Moment bounds for a linear bridge between two t₂g¹ ions

The cluster has eight orbitals and six electrons, with model parameters in eV:
- ion A: orbitals xz, yz and xy at ε = −0.2, with xz and yz raised by 0.5; U = 4, J = 0.6
- ligand L: orbitals x and y at ε = −6; U = 4, J = 1.2
- ion B: orbitals xz, yz and xy at ε = −0.2, with yz raised by 0.5; U = 4, J = 0.6
Each atom has Σ εᵢnᵢ + U Σ nᵢ↑nᵢ↓, plus Kanamori's (U − 5J/2)nᵢnⱼ − 2J Sᵢ·Sⱼ + J(c†ᵢ↑c†ᵢ↓cⱼ↓cⱼ↑ + h.c.) for each pair of its orbitals. The hopping −t Σσ (c†ᵢσ cⱼσ + h.c.) has t = 0.9 for A(xz)–L(x), A(yz)–L(y), B(xz)–L(x) and B(yz)–L(y).

E(S) is this finite model's lowest energy with total spin S, measured from −12.4 eV, the rounded minimum without hopping. Do high-degree operators on single atoms or bilinears between atoms give the better lower bound?

Bounds are rounded outwards (lower ones down, upper ones up). Gaps and percentages come from the printed numbers.

Writing n(s) for n electrons with spin s, the interacting atoms have these lowest energies at and near their fillings:
- A: 0(0) at 0; 1(1/2) at −0.2; 2(0) at 3.234; 2(1) at 2.3
- L: 2(0) at −9.2; 2(1) at −11.6; 3(1/2) at −12; 4(0) at −12
- B: 0(0) at 0; 1(1/2) at −0.2; 2(0) at 3; 2(1) at 1.8

Without hopping, a lowest state has 1(1/2) on A, 4(0) on L and 1(1/2) on B, at −0.2 − 12 − 0.2. With it, numerical eigenvectors give E(0) ≤ −1.8788, E(1) ≤ −1.8778, E(2) ≤ 1.2039 and E(3) ≤ 4.7389. For certified lower bounds we minimize ⟨H⟩ over symmetric moments that make ⟨X†Y⟩ positive semidefinite for X and Y in one list for the whole cluster, in a state annihilated by Σnᵢ − 6, by the total Sᶻ − S and S⁺, and by operators that lead to an impossible sector. The list always has 1, c, c† and the bilinears within each atom.

One route adds the bilinears between atoms, which gives the D, Q and G conditions. The other makes each interacting atom's density matrix positive, and adds the spin-½ parts of its cubic operators c†cc and quintic ones c†c†ccc, with adjoints, in which just one orbital, a hopping one, appears an odd number of times. For example, with A's orbitals numbered in order, the commutator of c₁↑ with that atom's energy is 0.3c₁↑ + 4n₁↓c₁↑ + 2.2n₂↑c₁↑ + 2.8n₂↓c₁↑ − 0.6S⁻₂c₁↓ + 0.6c†₁↓c₂↓c₂↑ + 2.2n₃↑c₁↑ + 2.8n₃↓c₁↑ − 0.6S⁻₃c₁↓ + 0.6c†₁↓c₃↓c₃↑. Spin dressing adds Sᶻc↑ + S⁻c↓, with an ion's spin and another atom's hopping electron.

constraints | moments for each S | seconds | E(0) ≥ | E(1) ≥ | gap/|E(0)|
atomic density matrices | 185, 383 | 0.3 | −2.223 | −2.194 | 18%
those + cubic | 467, 947 | 1.0 | −1.9296 | −1.9090 | 2.7%
those + cubic + quintic | 2609, >3600 | 9.0 | −1.9040 | not solved | 1.3%
DQG | 280, 678 | 1 | −1.9161 | −1.8955 | 2.0%
DQG + atomic density matrices | 341, 803 | 1.4 | −1.9160 | −1.8955 | 2.0%
both routes | 2693, >3600 | 9.8 | −1.8972 | not solved | 0.98%
both + spin dressing | 3051, >3600 | 16 | −1.8868 | not solved | 0.43%

For the singlet, which hopping takes down to −1.88 eV, DQG leaves 1.5 times the gap that the atomic route does. The trial states put the triplet 1 meV above the singlet, but the best bracket on E(1) is 17.7 meV wide, so the table doesn't prove that order. These are some uncertified optimal moments for S = 0, each rounded on its own, where a hop is Σσ (c†c + h.c.).

mean of | first row | with cubic | DQG | last row | trial state, symmetrized
electrons in A(xz) | 0.142 | 0.111 | 0.106 | 0.100 | 0.097
electrons in A(yz) | 0.150 | 0.111 | 0.109 | 0.105 | 0.101
electrons in A(xy) | 1.000 | 0.995 | 0.994 | 0.996 | 1.000
electrons in L(x) | 1.656 | 1.760 | 1.760 | 1.771 | 1.774
electrons in L(y) | 1.701 | 1.788 | 1.789 | 1.798 | 1.800
electrons in B(xz) | 0.202 | 0.192 | 0.145 | 0.138 | 0.129
electrons in B(yz) | 0.150 | 0.118 | 0.106 | 0.102 | 0.099
electrons in B(xy) | 1.000 | 0.925 | 0.991 | 0.990 | 1.000
spin squared on A | 1.114 | 0.965 | 0.957 | 0.941 | 0.935
spin squared on B | 1.190 | 0.989 | 0.988 | 0.969 | 0.965
hop A(xz)–L(x) | 0.969 | 0.837 | 0.826 | 0.815 | 0.811
hop A(yz)–L(y) | 1.009 | 0.852 | 0.849 | 0.838 | 0.834
hop L(x)–B(xz) | 1.157 | 0.957 | 0.945 | 0.933 | 0.930
hop L(y)–B(yz) | 1.009 | 0.853 | 0.835 | 0.827 | 0.823
spin product of A and B | −0.911 | −0.807 | −0.805 | −0.797 | −0.794

Scaling every hopping changes the comparison as follows.

S | factor | E(S) ≤ | with cubic | gap | DQG | gap
0 | 0.25 | −0.1527 | −0.1540 | 0.85% | −0.1542 | 0.98%
0 | 0.5 | −0.5665 | −0.5769 | 1.8% | −0.5766 | 1.8%
0 | 2 | −5.4181 | −5.550 | 2.4% | −5.4913 | 1.4%
0 | 4 | −13.9060 | −14.144 | 1.7% | −13.9943 | 0.63%
1 | 0.25 | −0.15273 | −0.15327 | 0.35% | −0.15325 | 0.34%
1 | 0.5 | −0.5664 | −0.5721 | 1.0% | −0.5708 | 0.78%
1 | 2 | −5.4139 | −5.4952 | 1.5% | −5.4478 | 0.63%
1 | 4 | −13.8973 | −14.028 | 0.94% | −13.9352 | 0.27%